Choosing N-representability conditions beyond P, Q and G: 7 electrons in 6 orbitals of the radical anion of 1,3-pentadiene with its C2–C3–C4–C5 dihedral at 115°

C₅H₈⁻, the radical anion of 1,3-pentadiene (SMILES C=C/C=C/C, with its heavy atoms numbered from the left), turned about its C3–C4 bond so that the dihedral C2–C3–C4–C5 is 115° (from 180°). Bond lengths in Å: C1–C2, C2–C3 1.39; C4–H10 1.09. We keep 7 electrons in 6 localized ROHF/6-31G* orbitals of the doublet, and freeze the other 32. Filled in the mean field: 1 = σ(C4–H10), 2 = π(C2–C3), 3 = π(C1–C2). Half filled: 4 = p(C4). Empty: 5 = π*(C1–C2–C3), 6 = σ*(C4–H10).

H = Σ h_pq E_pq + ½ Σ (pq|rs)(E_pq E_rs − δ_qr E_ps), where E_pq = a_p†a_q + b_p†b_q, and a and b annihilate up and down electrons. Our bounds are for this finite model, defined by these rounded integrals, with h_pq = h_qp, (pq|rs) = (qp|rs) = (rs|pq) and all others zero. Repulsion integrals under 12 were replaced by their mean field. All energies are in millihartree.
h11 = −2397, h22 = −1875, h33 = −1488, h44 = −1836, h55 = −1393, h66 = −1512, h12 = 47, h13 = −5, h14 = −3, h15 = −21, h16 = −159, h23 = −56, h24 = −84, h25 = −56, h26 = 52, h34 = 110, h35 = 126, h36 = −27, h45 = 60, h46 = −40, h56 = 22
(11|11) = 690, (11|22) = 269, (11|33) = 146, (11|44) = 425, (11|55) = 193, (11|66) = 638, (22|22) = 441, (22|33) = 247, (22|44) = 314, (22|55) = 363, (22|66) = 280, (33|33) = 448, (33|44) = 179, (33|55) = 383, (33|66) = 149, (44|44) = 452, (44|55) = 236, (44|66) = 433, (55|55) = 461, (55|66) = 199, (66|66) = 641
(14|14) = 35, (16|16) = 154, (23|23) = 16, (24|24) = 36, (25|25) = 75, (34|34) = 14, (35|35) = 88, (45|45) = 16, (46|46) = 25
(11|15) = 21, (11|23) = −16, (11|24) = 61, (11|25) = 26, (11|26) = −29, (11|34) = −38, (11|35) = −24, (11|36) = 13, (11|45) = −34, (11|46) = 14, (22|16) = 39, (22|24) = −35, (22|25) = 58, (22|26) = 19, (22|34) = −16, (22|35) = −62, (22|45) = −24, (22|56) = 15, (33|23) = 18, (33|24) = −30, (33|25) = −54, (33|34) = 36, (33|35) = 47, (33|45) = 40, (44|16) = 92, (44|23) = −15, (44|24) = 57, (44|25) = 32, (44|26) = −13, (44|34) = −39, (44|35) = −27, (44|45) = −34, (55|16) = 19, (55|23) = 34, (55|24) = −45, (55|25) = −38, (55|26) = 19, (55|35) = −49, (55|45) = 22, (66|15) = 18, (66|23) = −17, (66|24) = 61, (66|25) = 30, (66|26) = −30, (66|34) = −39, (66|35) = −25, (66|36) = 14, (66|45) = −36
(14|46) = 23, (16|24) = 21, (23|25) = −25, (23|35) = −23, (24|26) = −13, (25|45) = −27, (34|35) = 24

How cheaply can we bound the energy E of the lowest doublet to within 1? The variational 2-RDM (two-electron reduced density matrix) lower bound, or bootstrap, is a semidefinite program. Its unknowns are the one- and two-body moments (expectation values), and it minimizes ⟨H⟩ under conditions that the true state meets. The moments that it finds, the minimizer, need not be those of any state. They can be taken real, and averaged over spin rotations. For an open shell, averaging over rotations makes the program smaller but the bound weaker. We start with the sum rules ⟨N⟩ = 7, ⟨E_pq N⟩ = 7⟨E_pq⟩ and ⟨S²⟩ = ¾, and with ⟨O†O⟩ ≥ 0 for every O that removes two electrons (the P condition), adds two (Q) or moves one (G). At each step we try further conditions, going on to larger ones, up to a limit, if none gains much. We shortlist them by their results, and from that list keep the cheapest that meets the target, or else the cheapest that gains at least two thirds as much as the best.

For orbital 1, say, n1 = E11, m1 = 2 − n1, q1 = n1 − 1, S1 is its spin, and z1, s1 and d1 project on zero, single and double occupation. A configuration lists the number of electrons in each orbital. The upper bound comes from a truncated configuration-interaction (CI) trial state, here CISD (up to two electrons moved from 222100), at −7442.25. Its main configurations, with their weights rounded down, are 222100 96.9%, 220120 1.0%, 022102 0.69%, 202120 0.63%, 220210 0.18%, 122101 0.13%. We build several such states with the help of full CI, which is affordable here, and pick one with a small error. Full CI also guides the search, by showing how much is left to gain. Numbers are computed in floating point unless they are called proved. Proved bounds are rounded outwards. Unproved energies and gains can be off by 1 in their last digit, as we round them so that they add up. Working uses the printed numbers, an expectation value given without working uses the unrounded moments, and a 0 may be a small number rounded.

Step 1. P, Q and G give −7448.19, which leaves a gap of 5.94. We show a few of the moments, rounded, in units of 10⁻⁴. We mostly pick ones that differ a lot from the trial state's, or that a test below depends on.
moment | meaning | trial state | minimizer
q4 | excess electrons in p(C4) | 14 | 198
s4 | p(C4) singly occupied | 9961 | 9763
m1m2 | holes in σ(C4–H10) times holes in π(C2–C3) | 5 | 195
m1n6 | holes in σ(C4–H10) times electrons in σ*(C4–H10) | 296 | 389
m3n5 | holes in π(C1–C2) times electrons in π*(C1–C2–C3) | 485 | 744
S3·S4 | spin correlation of π(C1–C2) and p(C4) | −2 | 32
E61 | an electron from σ(C4–H10) to σ*(C4–H10) | 2 | −49
Against the trial state, the minimizer changes the terms of H that move no electrons by +12.9. Among the others, it saves most on moving an electron from σ(C4–H10) to σ*(C4–H10) (−2.5), then a pair from σ(C4–H10) to σ*(C4–H10) (−2.4), then a pair from π(C1–C2) to π*(C1–C2–C3) (−2.2).

Erdahl's T1 condition is ⟨O†O + OO†⟩ ≥ 0 for any sum O of products of three annihilators. The three-body terms cancel. T2 is like T1, but for products of a creator followed by two annihilators. The negative eigenvalues of the whole T1 matrix, over spin orbitals, add up to −1192 in those units, with most weight on products of the orbitals 146 (17%), 235 (15%), 246 (8%) and 156 (7%). Those of T2 add up to −5327, led by 5†35 (4%), 2†16 (4%), 6†46 (4%) and 6†26 (3%).

To find the numbered tests, we scan thousands of simple inequalities at the minimizer, and pick a few that it breaks, favouring short ones with a large estimated gain.

(1) This tests the amplitude for moving two electrons from π(C2–C3) to p(C4) and σ*(C4–H10) with the T2 operators u = E26a1, v = n5a1 and w = E42a1, writing (u,v) for ⟨u†v + vu†⟩.
(u,u) = ⟨m1 − ½ m1m2 − ½ m1n6 + ½ m2n6 − 2 S2·S6⟩ = 198 − ½(195) − ½(389) + ½(182) − 2(2) = −7, which is already impossible
(v,v) = ⟨n5 + 2 d5⟩ = 528 + 2(252) = 1032
(w,w) = ⟨1 − ½ m1 − ½ m2 − q4 + ½ m1m2 + ½ m1q4 + ½ m2q4 − 2 S2·S4⟩ = 10000 − ½(198) − ½(299) − 198 + ½(195) + ½(41) + ½(222) − 2(−26) = 9834.5
(u,v) = ⟨E62n5⟩ = −114
(u,w) = ⟨E42E62⟩ = 534
(v,w) = ⟨E42n5⟩ = 162
For O = 19u + 2v − w, (O,O) = 361(−7) + 4(1032) + 9834.5 + 76(−114) − 38(534) − 4(162) = −18168.5, which is impossible. The trial state gives 12949. Mixing in 18168.5/31117.5 ≈ 58% of the trial state would repair it, so alone it can close at most that much of the gap.

(2) An odd number of electrons in π(C2–C3), π(C1–C2), p(C4) and π*(C1–C2–C3) leaves a net spin. With Y = m2 + m3 − q4 − n5 and T = S2 − S3 + S4 − S5, Y + 2Tz is odd, so its square is at least 1, and averaging over rotations gives 3Y² + 4T² ≥ 3.
⟨Y²⟩ = ⟨1 + m2 + m3 + n5 + 2 z2 + 2 z3 − s4 + 2 d5 + 2 m2m3 − 2 m2q4 − 2 m2n5 − 2 m3q4 − 2 m3n5 + 2 q4n5⟩ = 10000 + 299 + 434 + 528 + 2(127) + 2(185) − 9763 + 2(252) + 2(132) − 2(222) − 2(476) − 2(184) − 2(744) + 2(190) = 18
⟨T²⟩ = ⟨¾ s2 + ¾ s3 + ¾ s4 + ¾ s5 − 2 S2·S3 + 2 S2·S4 − 2 S2·S5 − 2 S3·S4 + 2 S3·S5 − 2 S4·S5⟩ = ¾(45) + ¾(64) + ¾(9763) + ¾(24) − 2(3) + 2(−26) − 2(−2) − 2(32) + 2(1) − 2(27) = 7252
⟨3Y² + 4T² − 3⟩ = 3(18) + 4(7252) − 30000 = −938, which is impossible. The trial state gives 120.

(3) While π(C1–C2) holds one electron, the other orbitals have spin 0 or 1, to make ½ in all. Then S3·S = ½(S² + S3² − (S − S3)²) is ¾ or −¼. So S3·S ≤ ¾ s3.
⟨S3·S⟩ = ⟨¾ s3 + S1·S3 + S2·S3 + S3·S4 + S3·S5 + S3·S6⟩ = ¾(64) + 6 + 3 + 32 + 1 + 3 = 93
⟨¾ s3 − S3·S⟩ = ¾(64) − 93 = −45, which is impossible. The trial state gives 8.2. So alone it can close at most 45/53.2 ≈ 85% of the gap.

T2′ extends T2 by letting each of its two squares add its own single annihilators, on any of the same orbitals, to O. Braces limit O to some orbitals. Three sets in braces give the orbitals for each of O's three factors. Doublet or quartet limits O to that spin.
A condition's cost is its number of Lagrange multipliers: one for an equation or inequality, and r(r + 1)/2 for each spin block with r rows, which makes 2034 for P, Q and G. Its least eigenvalue is that of its matrix at the current minimizer, in the moments' units, with a row for each distinct product of operators. Its gain is the rise in the bound when we add it and solve again.
To search for good orbitals for a type of condition, we estimate the gains of many choices, solve with up to three of the most promising, and list the best. Other candidates may just take the orbitals of a numbered test. In all we solve with 19 conditions, and list 10.
condition | cost | least eigenvalue | gain
(2) alone | 1 | – | 0.13
(1) alone | 1 | – | 0.20
(3) alone | 1 | – | 0.07
(1) with any coefficients | 6 | −50 | 0.21
(3) for every choice of orbitals | 6 | – | 0.24
T1 on {1,4,6} | 37 | −39 | 0.77
T2 on {4,5} | 39 | −34 | 0.04
quartet T2 on {1,4,6} | 45 | −18 | 0.70
T2 on {2,4,6}†{6}{1,4} | 99 | −23 | 0.53
T2′ on {3,5}†{5}{3,4} | 115 | −41 | 0.28
We keep T1 on {1,4,6}, and the gap falls to 5.17.

Step 2.
moment | meaning | trial state | minimizer
d6 | σ*(C4–H10) doubly occupied | 69 | 93
q4 | excess electrons in p(C4) | 14 | 188
s4 | p(C4) singly occupied | 9961 | 9776
S4·S5 | spin correlation of p(C4) and π*(C1–C2–C3) | 0 | 39
E52² | a pair from π(C2–C3) to π*(C1–C2–C3) | −1564 | −1881

The negative eigenvalues of T2 add up to −5544, led by 5†35 (4%), 2†25 (4%), 2†35 (3%) and 2†16 (3%).

(4) W = 2 S4·S6 + S1·S6 vanishes unless σ*(C4–H10) has an unpaired electron. If only orbital 4 has one too, W ≥ −3/2, and if only 1 has, W ≥ −¾. If both have, W is ¾ in the quartet and −¾ ± ½√3 in the doublets. So, rounding down, W ≥ −(13/8) s6.
⟨(13/8) s6 + 2 S4·S6 + S1·S6⟩ = (13/8)(7) + 2(−17) + 0 ≈ −22.6, which is impossible. The trial state gives 19.6.

(5) Let T = S1 + S4 + S6, the spin of σ(C4–H10), p(C4) and σ*(C4–H10), and X = s4 − s1 − s6. If just 4 is singly occupied, X = 1 and a spin is left over, so T² ≥ ¾. Otherwise X ≤ 0. So T² ≥ ¾X.
⟨T² − ¾X⟩ = ⟨(3/2) s1 + (3/2) s6 + 2 S1·S4 + 2 S1·S6 + 2 S4·S6⟩ = (3/2)(11) + (3/2)(7) + 2(−13) + 2(0) + 2(−17) = −33, which is impossible. The trial state gives 32.

(6) Let T = S1 + S2 + S4, the spin of σ(C4–H10), π(C2–C3) and p(C4), and R = S − T. They must couple to spin ½, so T·S = ½(S² + T² − R²) is 0 if T² = 0, and otherwise has these ranges: T² = ¾, −¼ to ¾; T² = 2, −½ to 1; T² = 15/4, −¾ to 5/4. So T² − T·S ≥ 0.
⟨T·R⟩ = ⟨S1·S3 + S1·S5 + S1·S6 + S2·S3 + S2·S5 + S2·S6 + S3·S4 + S4·S5 + S4·S6⟩ = 10 + 2 + 0 + 6 + (−3) + 2 + 29 + 39 + (−17) = 68
With T·S = T² + T·R, ⟨T² − T·S⟩ = ⟨−T·R⟩ = −68, which is impossible. The trial state gives 14. So alone it can close at most 68/82 ≈ 83% of the gap.

We can ask that a few orbitals have a positive reduced density matrix, with only the electron numbers and spins that the other orbitals can complete. Its higher moments are new unknowns, shared with any other condition on those orbitals. A density matrix has a row for each allowed state. Higher moments are chosen to make the least eigenvalue as large as possible, even where kept conditions share them.
We solve with 18 conditions, and list 10.
condition | cost | least eigenvalue | gain
(6) alone | 1 | – | 0.16
(6) for every choice of orbitals | 10 | – | 0.26
(5) for every choice of orbitals | 60 | – | 0.09
density matrix of {1,4,6} | 104 | −1.5 | 0.65
(4) for every choice of orbitals | 120 | – | 0.09
T2′ on {2,4,6}†{6}{1,2,6} | 297 | −27 | 0.65
quartet T2 on {1,2,4,6} | 300 | −36 | 1.04
density matrices of {1,4,6}, {2,4,5} and {3,4,5} | 312 | −7.8 | 1.93
T2 on {2,3,4,5}†{5}{2,3,4} | 378 | −70 | 0.58
T2 on {1,4,6} | 423 | −17 | 0.52
We keep the density matrices of {1,4,6}, {2,4,5} and {3,4,5}, and the gap falls to 3.24.

Step 3.
moment | meaning | trial state | minimizer
q4 | excess electrons in p(C4) | 14 | 123
s4 | p(C4) singly occupied | 9961 | 9844
n5n6 | electrons in π*(C1–C2–C3) times electrons in σ*(C4–H10) | 1 | 192
E65 | an electron from π*(C1–C2–C3) to σ*(C4–H10) | −20 | −69
E52² | a pair from π(C2–C3) to π*(C1–C2–C3) | −1564 | −1791

The negative eigenvalues of T1 add up to −786, led by 235 (19%), 126 (15%), 146 (12%) and 136 (7%). Those of T2 add up to −3365, led by 5†16 (4%), 6†26 (4%), 5†35 (3%) and 6†46 (3%).

(7) This tests the amplitude for moving an electron from π*(C1–C2–C3) to σ*(C4–H10) with the T2 operators u = E51a6, v = E51a5 and w = n5a1.
(u,u) = ⟨n6 + ½ m1n5 − ½ m1n6 − ½ n5n6 − 2 S1·S5⟩ = 197 + ½(131) − ½(332) − ½(192) − 2(6) = −11.5, which is already impossible
(v,v) = ⟨n5 − d5 − 2 S1·S5⟩ = 504 − 224 − 2(6) = 268
(w,w) = ⟨n5 + 2 d5⟩ = 504 + 2(224) = 952
(u,v) = ⟨E65 − ½ n5E65 − ½ E65m1⟩ = −69 − ½(−11) − ½(−2) = −62.5
(u,w) = ⟨−½ E65 − ½ n5E65 + ½ E61E15⟩ = −½(−69) − ½(−11) + ½(1) = 40.5
(v,w) = ⟨−½ n5 − d5⟩ = −½(504) − 224 = −476
For O = 3u + 2v + w, (O,O) = 9(−11.5) + 4(268) + 952 + 12(−62.5) + 6(40.5) + 4(−476) = −490.5, which is impossible. The trial state gives 174. So alone it can close at most 490.5/664.5 ≈ 74% of the gap.

We solve with 13 conditions, and list 6.
condition | cost | least eigenvalue | gain
(7) alone | 1 | – | 0.07
density matrix of {1,5,6} | 104 | −2.2 | 0.57
T2′ on {1,5}†{1}{5,6} | 115 | −23 | 0.15
T1 on {2,3,4,5} | 220 | −24 | 0.88
quartet T2 on {2,4,5,6} | 300 | −24 | 0.19
density matrices of {1,2,4}, {1,5,6} and {2,5,6} | 312 | −2.7 | 0.76
We keep T1 on {2,3,4,5}, and the gap falls to 2.36.

Step 4.
moment | meaning | trial state | minimizer
m1n5 | holes in σ(C4–H10) times electrons in π*(C1–C2–C3) | 1 | 181
m3n5 | holes in π(C1–C2) times electrons in π*(C1–C2–C3) | 485 | 576
n5n6 | electrons in π*(C1–C2–C3) times electrons in σ*(C4–H10) | 1 | 197
E65 | an electron from π*(C1–C2–C3) to σ*(C4–H10) | −20 | −61
E61² | a pair from σ(C4–H10) to σ*(C4–H10) | −1637 | −1732
Against the trial state, the minimizer changes the terms of H that move no electrons by +6.84. Among the others, it saves most on moving a pair from σ(C4–H10) to σ*(C4–H10) (−1.47), then a pair from π(C1–C2) to π*(C1–C2–C3) (−1.06), then two electrons from π(C2–C3) to p(C4) and σ*(C4–H10) (−0.79).

The negative eigenvalues of T2 add up to −3198, led by 5†26 (4%), 5†16 (4%), 4†16 (4%) and 2†25 (3%).

(8) This tests the amplitude for moving an electron from π*(C1–C2–C3) to σ*(C4–H10) with the T2′ operators u = E51a6, v = E51a5, w = n5a1 and x = q4a6.
(u,u) = ⟨n6 + ½ m1n5 − ½ m1n6 − ½ n5n6 − 2 S1·S5⟩ = −3, which is already impossible
(v,v) = ⟨n5 − d5 − 2 S1·S5⟩ = 259
(w,w) = ⟨n5 + 2 d5⟩ = 913
(x,x) = ⟨1 − s4⟩ = 96
(u,v) = ⟨E65 − ½ n5E65 − ½ E65m1⟩ = −59
(u,w) = ⟨−½ E65 − ½ n5E65 + ½ E61E15⟩ = 32
(u,x) = ⟨E51q4⟩ = 34
(v,w) = ⟨−½ n5 − d5⟩ = −456
(v,x) = 0
(w,x) = 0
For O = 5u + 4v + 2w − x, (O,O) = 25(−3) + 16(259) + 4(913) + 96 + 40(−59) + 20(32) − 10(34) + 16(−456) − 8(0) − 4(0) = −1539, which is impossible. The trial state gives 622. So alone it can close at most 1539/2161 ≈ 71% of the gap.

(9) An odd number of electrons in π(C2–C3), π(C1–C2), p(C4) and π*(C1–C2–C3) leaves a net spin. With Y = m2 + m3 − q4 − n5 and T = S2 + S3 + S4 + S5, Y + 2Tz is odd, so 3Y² + 4T² ≥ 3.
⟨Y²⟩ = ⟨1 + m2 + m3 + n5 + 2 z2 + 2 z3 − s4 + 2 d5 + 2 m2m3 − 2 m2q4 − 2 m2n5 − 2 m3q4 − 2 m3n5 + 2 q4n5⟩ = 10000 + 213 + 335 + 486 + 2(89) + 2(150) − 9904 + 2(214) + 2(24) − 2(31) − 2(368) − 2(74) − 2(576) + 2(15) = 16
⟨T²⟩ = ⟨¾ s2 + ¾ s3 + ¾ s4 + ¾ s5 + 2 S2·S3 + 2 S2·S4 + 2 S2·S5 + 2 S3·S4 + 2 S3·S5 + 2 S4·S5⟩ = ¾(35) + ¾(34) + ¾(9904) + ¾(59) + 2(−6) + 2(−2) + 2(−4) + 2(−10) + 2(−5) + 2(−3) = 7464
⟨3Y² + 4T² − 3⟩ = 3(16) + 4(7464) − 30000 = −96, which is impossible. The trial state gives 6.9.

We solve with 16 conditions, and list 8.
condition | cost | least eigenvalue | gain
(8) alone | 1 | – | 0.05
(9) alone | 1 | – | 0.03
(8) with any coefficients | 10 | −37 | 0.06
T2 on {5,6} | 39 | −11 | 0.02
T2′ on {5}†{1}{5,6} | 58 | −19 | 0.07
density matrix of {1,5,6} | 104 | −2.5 | 0.46
T2 on {2,5}†{1,6}{5,6} | 126 | −21 | 0.08
density matrices of {1,2,6}, {1,5,6} and {2,5,6} | 312 | −3.4 | 0.65
We keep the density matrix of {1,5,6}, and the gap falls to 1.90.

Step 5.
moment | meaning | trial state | minimizer
n5 | electrons in π*(C1–C2–C3) | 404 | 472
n5n6 | electrons in π*(C1–C2–C3) times electrons in σ*(C4–H10) | 1 | 74
E53² | a pair from π(C1–C2) to π*(C1–C2–C3) | −2059 | −2172
E61² | a pair from σ(C4–H10) to σ*(C4–H10) | −1637 | −1705
E65q4 | an electron from π*(C1–C2–C3) to σ*(C4–H10), times excess electrons in p(C4) | 0 | 52

The negative eigenvalues of T1 add up to −349, led by 256 (15%), 146 (14%), 235 (9%) and 446 (7%). Those of T2 add up to −1437, led by 4†16 (5%), 6†46 (4%), 2†16 (4%) and 2†25 (4%).

(10) This tests the amplitude for moving an electron from π*(C1–C2–C3) to σ*(C4–H10) with the T2′ operators u = E56a1, v = q4a1, w = E45a1 and x = a3E31.
(u,u) = ⟨n6 + ½ m1n5 − ½ m1n6 − ½ n5n6 − 2 S5·S6⟩ = 19
(v,v) = ⟨1 − s4⟩ = 74
(w,w) = ⟨½ m1 + ½ n5 + ½ m1q4 − ½ m1n5 − ½ q4n5 − 2 S4·S5⟩ = 289
(x,x) = ⟨m3 − z3 − 2 S1·S3⟩ = 168
(u,v) = ⟨E65q4⟩ = 52
(u,w) = ⟨E54E56⟩ = −40
(u,x) = ⟨½ E65m3⟩ = −11
(v,w) = ⟨E54 − E54m4 − ½ E54m1⟩ = 20
(v,x) = ⟨½ m3q4⟩ = 32
(w,x) = ⟨½ E54m3⟩ = 59
For O = 7u − 4v + w + x, (O,O) = 49(19) + 16(74) + 289 + 168 − 56(52) + 14(−40) + 14(−11) − 8(20) − 8(32) + 2(59) = −1352, which is impossible. The trial state gives 935.

We solve with 27 conditions, and list 11.
condition | cost | least eigenvalue | gain
(10) with any coefficients | 10 | −20 | 0.03
T2 on {1,2} | 39 | −1.4 | 0.00
quartet T2 on {1,2,6} | 45 | −6.3 | 0.01
density matrix of {1,2,6} | 104 | −0.90 | 0.16
T2 on {2,4}†{1,2}{1,5,6} | 308 | −9.7 | 0.07
density matrices of {1,2,6}, {1,5,6} and {2,5,6} | 312 | −0.90 | 0.19
T2′ on {1,2,4,5}†{6}{1,2} | 387 | −7.7 | 0.04
density matrix of {1,2,4,6} | 846 | −0.82 | 0.58
T1 on {1,2,4,5,6} | 875 | −23 | 0.26
quartet T2 on {2,4,5}†{1,3,4,5,6}{2,3,4,5,6} | 1035 | −16 | 0.11
T2′ on {2,4,5}†{2,6}{1,2,5} | 1066 | −9.5 | 0.07
We keep the density matrix of {1,2,4,6}, and the gap falls to 1.32.

Step 6.
moment | meaning | trial state | minimizer
m3 | holes in π(C1–C2) | 266 | 312
n5 | electrons in π*(C1–C2–C3) | 404 | 456
n5n6 | electrons in π*(C1–C2–C3) times electrons in σ*(C4–H10) | 1 | 46
E53² | a pair from π(C1–C2) to π*(C1–C2–C3) | −2059 | −2167
E65q4 | an electron from π*(C1–C2–C3) to σ*(C4–H10), times excess electrons in p(C4) | 0 | 39

The negative eigenvalues of T1 add up to −182, led by 235 (16%), 146 (13%), 445 (10%) and 256 (9%). Those of T2 add up to −775, led by 4†16 (6%), 5†35 (5%), 5†16 (4%) and 3†34 (4%).

(11) This tests the amplitude for moving an electron from π*(C1–C2–C3) to σ*(C4–H10) with the T2′ operators u = E56a1, v = q4a1, w = E32a1 and x = m3a1.
(u,u) = ⟨n6 + ½ m1n5 − ½ m1n6 − ½ n5n6 − 2 S5·S6⟩ = 176 + ½(43) − ½(316) − ½(46) − 2(−4) = 24.5
(v,v) = ⟨1 − s4⟩ = 10000 − 9946 = 54
(w,w) = ⟨m3 + ½ m1m2 − ½ m1m3 − ½ m2m3 − 2 S2·S3⟩ = 312 + ½(14) − ½(36) − ½(15) − 2(−4) = 301.5
(x,x) = ⟨m3 + 2 z3⟩ = 312 + 2(146) = 604
(u,v) = ⟨E65q4⟩ = 39
(u,w) = ⟨E32E65⟩ = −20
(u,x) = ⟨E65m3⟩ = −29
(v,w) = ⟨E32q4⟩ = 16
(v,x) = ⟨m3q4⟩ = 60
(w,x) = ⟨m3E32 + ½ E32m1⟩ = 34 + ½(6) = 37
For O = 8u − 6v + w + x, (O,O) = 64(24.5) + 36(54) + 301.5 + 604 − 96(39) + 16(−20) + 16(−29) − 12(16) − 12(60) + 2(37) = −948.5, which is impossible. The trial state gives 2047.

We solve with 27 conditions, and list 12. From a long list like this one we also drop some at random, but never the best of all.
condition | cost | least eigenvalue | gain
(11) with any coefficients | 10 | −10 | 0.00
quartet T2 on {2,3,4,5} | 300 | −2.8 | 0.03
density matrices of {1,3,4}, {1,3,5}, {1,3,6} and {4,5,6} | 416 | −0.84 | 0.10
T2′ on {3,4,5}†{1}{2,3,4,6} | 744 | −7.7 | 0.03
density matrix of {2,3,4,5} | 846 | −0.32 | 0.20
T1 on {1,2,4,5,6} | 875 | −11 | 0.04
quartet T2 on {2,3,4,5,6} | 1275 | −6.4 | 0.09
T2 on {2,3,4,5,6}†{1}{2,3,4,5,6} | 1600 | −10 | 0.06
T2′ on {2,3,4,5,6}†{1}{2,3,4,5,6} | 2278 | −10 | 0.06
all of T1 | 2695 | −19 | 0.21
quartet T2 | 4095 | −9.8 | 0.15
T2′ on {1,2,3,4,5,6}†{3,5,6}{1,3,4,5} | 10263 | −18 | 0.33
We keep T2′ on {1,2,3,4,5,6}†{3,5,6}{1,3,4,5}, and the gap falls to 0.99.

These six additions cost 11782, and meet the target. Leaving out each addition in turn would lose 0.00, 0.16, 0.12, 0.01, 0.43 and 0.33. For comparison, P, Q and G would leave 1.77 with all of T1 at a cost of 2695, or 0.71 with all of T2′ at a cost of 30201.

For the member of the multiplet with Sz = S, which S₊ annihilates, instead of the average over rotations, P, Q and G alone would cost 5772 and leave an energy gap of 2.28.

For the conditions that we kept, the Lagrange multipliers write H as a constant plus terms with nonnegative expectation values (a sum-of-squares certificate, too long to print). Rounding them and the trial state, checking in exact arithmetic and rounding the result outwards proves −7443.24 ≤ E ≤ −7442.25.
Evaluating the certificate in the trial state shows where the remaining gap is, rounded so as to add up: 0.02 in P, 0.17 in Q, 0.22 in G, 0.06 in the density matrices of {1,4,6}, {2,4,5} and {3,4,5}, 0.05 in T1 on {2,3,4,5}, 0.03 in the density matrix of {1,5,6}, 0.17 in the density matrix of {1,2,4,6} and 0.27 in T2′ on {1,2,3,4,5,6}†{3,5,6}{1,3,4,5}. The other condition has under 0.01. Full CI gives −7442.86, so 0.61 of the gap is the trial state's own error.